Bounds on the charge gap of [6]dendralene in the Hubbard model

The molecule is C₁₂H₁₄, with the SMILES C=CC(=C)C(=C)C(=C)C(=C)C=C. Its 12 carbons, numbered in that order, have one π orbital each, and the 11 bonds are 1–2–3–4, 5–6, 7–8, 9–10, 11–12, 3–5, 5–7, 7–9 and 9–11. The Hamiltonian is H = −t Σ hᵢⱼ + U Σ nᵢ↑nᵢ↓, where hᵢⱼ = Σσ (c†ᵢσ cⱼσ + h.c.) hops along a bond. Here t = 1 and U = 4, so energies are in units of t.

E(N) is the lowest energy of this finite lattice model with N π electrons and any spin. We bound Δ = E(13) + E(11) − 2E(12), the model's ionization energy less its electron affinity.

Bounds are rounded outwards (lower ones down, upper ones up). Differences and percentages come from the printed numbers.

The Hückel levels are ±2.247, ±1.802, ±1.247, ±0.802, ±0.555 and ±0.445, so 12 free electrons close a shell below a gap of 0.890. Atom by atom, the frontier orbitals are (0.21, 0.09, −0.17, −0.38, 0.21, 0.48, −0.21, −0.48, 0.17, 0.38, −0.09, −0.21) at −0.445 and (0.21, −0.09, −0.17, 0.38, −0.21, 0.48, −0.21, 0.48, −0.17, 0.38, −0.09, 0.21) at 0.445. The graph is bipartite, so particle–hole symmetry gives E(13) = E(11) + 4.

energy | N = 11 | N = 12 | N = 13 | second difference
free electrons | −13.751 | −14.196 | −13.751 | 0.890
least interaction energy | 0 | 0 | 4 | 4
best determinant found (upper bounds) | −5.910 | −5.078 | −1.910 | 2.336
Lanczos vector (upper bounds) | −7.391 | −6.422 | −3.391 | 2.062

The Lanczos vectors have spins 1/2, 0 and 1/2. To prove Δ > 0, lower bounds on E(11) and E(13) must add up to more than 2×(−6.422) = −12.844. For each N we minimize ⟨H⟩ over moments for which ⟨A†B⟩ is a positive semidefinite matrix and ⟨A†(Σnᵢ − N)⟩ = 0, averaging over the symmetry (1↔12, 2↔11, 3↔9, 4↔10, 5↔7, 6↔8), and verify the dual solution in interval arithmetic. For N = 11 and 13 every multiplet has a member with total Sᶻ = ½, so that is fixed too. Rung 0 draws A and B from 1, cᵢσ, nᵢ, nᵢ↑nᵢ↓, cᵢ↑cᵢ↓ and the spins Sᵢ, and each later rung adds a family, all together with adjoints, spin-rotated images and i ↔ j.

rung | added | most moments | seconds | E(11) ≥ | E(12) ≥ | E(13) ≥ | Δ ≥ | Δ ≤
0 | – | 468 | 1.1 | −13.751 | −14.196 | −9.751 | −10.658 | 17.610
1 | nᵢ↓cᵢ↑ on the 12 atoms | 672 | 1.6 | −8.609 | −7.278 | −4.609 | −0.374 | 3.774
2 | Sᶻᵢcⱼ↑ + S⁻ᵢcⱼ↓ on the 11 bonds | 1349 | 7.7 | −7.992 | −6.760 | −3.992 | 0.860 | 2.738
3 | Sᶻᵢcₖ↑ + S⁻ᵢcₖ↓ on the 14 pairs i, k two bonds apart | 2837 | 38 | −7.823 | −6.547 | −3.823 | 1.198 | 2.312
4 | c†ᵢσ cⱼσ′ and cᵢσ cⱼσ′ on the 11 bonds | 3698 | 85 | −7.813 | −6.545 | −3.813 | 1.218 | 2.308

Rung 2 is the first to prove Δ > 0. By the last, 12 electrons are favoured over both 11 and 13 for every chemical potential between −6.422 + 7.813 = 1.391 and −3.813 + 6.422 = 2.609. From rung 3 on, the interaction provably widens the free gap of 0.890. Rung 3 shows that the determinants' 2.336 is too high. The last brackets on the three energies are 0.422, 0.123 and 0.422 wide, which makes that on Δ 1.090 wide, or 53% of the trial states' |Δ|.

Rung 3 gives these bounds when it is told less about the sector.

rung 3 with | E(11) ≥ | E(12) ≥ | E(13) ≥ | Δ ≥ | Δ ≤
no condition on Sᶻ | −7.855 | −6.547 | −3.855 | 1.134 | 2.312
only ⟨Σnᵢ⟩ = N | −7.855 | −6.547 | −3.855 | 1.134 | 2.312

These are some of the last rung's uncertified moments, with the symmetry-averaged trial states' in brackets.

moment | N = 11 | N = 12 | N = 13
⟨n₁⟩ | 0.945 (0.972) | 1.000 (1.000) | 1.055 (1.028)
⟨n₂⟩ | 0.937 (0.973) | 1.000 (1.000) | 1.063 (1.027)
⟨n₃⟩ | 0.891 (0.913) | 1.000 (1.000) | 1.109 (1.087)
⟨n₄⟩ | 0.919 (0.926) | 1.000 (1.000) | 1.081 (1.074)
⟨n₅⟩ | 0.889 (0.844) | 1.000 (1.000) | 1.111 (1.157)
⟨n₆⟩ | 0.918 (0.873) | 1.000 (1.000) | 1.082 (1.127)
Σ⟨nᵢ↑nᵢ↓⟩ | 0.794 (0.877) | 1.085 (1.096) | 1.794 (1.877)

For other values of U rung 2 gives:

U | E(11) | E(12) | E(13) | Δ ≥ | trial Δ | Δ ≤
1 | [−11.618, −11.505] | [−11.534, −11.488] | [−10.618, −10.505] | 0.740 | 0.966 | 1.058
2 | [−10.046, −9.746] | [−9.492, −9.341] | [−8.046, −7.746] | 0.590 | 1.190 | 1.492
8 | [−6.015, −5.206] | [−4.073, −3.687] | [1.985, 2.794] | 3.344 | 4.962 | 5.734
16 | [−4.629, −3.787] | [−2.175, −1.922] | [11.371, 12.213] | 10.586 | 12.270 | 12.776